Proving the ground-state spin of a seven-site cluster with 10 bonds as a site energy varies

The seven sites have one orbital each, and the 10 bonds are 1–2–3–4–5, 6–7, 1–5, 1–7, 2–7, 3–7 and 4–6. The Hamiltonian is H = −t Σ hᵢⱼ + Σ εᵢnᵢ + U Σ nᵢ↑nᵢ↓, where hᵢⱼ = Σσ (c†ᵢσ cⱼσ + h.c.) hops along a bond. Here t = 1 and U = 8, so energies are in units of t. The site energy εᵢ is −3 on site 7, and 0 elsewhere.

Let H(λ) be this Hamiltonian with the energy of site 5 lowered by λ. E(S) is the finite model's lowest energy with six electrons and total spin S. Which spin is lowest at each point of 0 ≤ λ ≤ 2?

Lower bounds are rounded down, intervals where the spin is proved are rounded inwards, and those that contain a crossing outwards. Percentages come from the printed intervals.

Values on a grid prove nothing in between, but each E is a minimum of functions linear in λ, and so is concave. It therefore lies above the chord through any two lower bounds, between their points, and below the straight line ⟨H(λ)⟩ of any one trial state, whose slope is that state's occupation of the shifted sites, with a minus sign. The lower bounds below come from verified Cholesky factorizations (the numbers of multiplets are 490 for S = 0 and 588 for S = 1; 0.7 s in all), and the lines from the lowest state at each point, rounded upwards.

λ | E(0) ≥ | line above E(0) | E(1) ≥ | line above E(1) | other spins ≥
0 | −7.3958 | −7.3957 − 0.923λ | −7.4137 | −7.4136 − 0.8896λ | −6.6257
0.5 | −7.8668 | −7.3873 − 0.9588λ | −7.8697 | −7.4036 − 0.9318λ | −7.0707
0.7 | −8.0597 | −7.3807 − 0.9699λ | −8.0574 | −7.3955 − 0.9454λ | −7.2568
1 | −8.3530 | −7.3682 − 0.9846λ | −8.3438 | −7.3804 − 0.9633λ | −7.5415
2 | −9.3587 | −7.3073 − 1.0256λ | −9.3322 | −7.3089 − 1.0116λ | −8.5172

The lines above E(0) from λ = 1 and 2 meet at λ ≈ 1.48537, at a height of −8.8307. The nearest rival chord, under E(1), is at −8.8235 there and clears both ends too, so S = 0 on that whole interval. Between λ = 0.5 and 0.7, the chord under E(0) minus the line −7.4036 − 0.9318λ above E(1) goes from 0.0027 to −0.00384, which gives S = 1 from 0.5 up to 0.58. Between λ = 0.7 and 0.5, the chord under E(1) minus the line −7.3807 − 0.9699λ above E(0) goes from 0.00223 to −0.00405, which gives S = 0 from 0.7 down to 0.63. The points were chosen one at a time, each near the middle of a long stretch that was still open. Using every interval's chords and the lines from its two ends, they decide this much:

point added | proved | share of the range left open
0 and 2 | S = 1 on (0, 0.19); S = 0 on (1.61, 2) | 71%
1 | S = 1 on (0, 0.26); S = 0 on (0.84, 2) | 29%
0.5 | S = 1 on (0, 0.56); S = 0 on (0.76, 2) | 10%
0.7 | S = 1 on (0, 0.58); S = 0 on (0.63, 2) | 2.5%

The triplet and the singlet cross somewhere in 0.58 ≤ λ ≤ 0.63. At λ = 0.7 their lines' slopes are −0.9454 and −0.9699, so raising λ favours the singlet.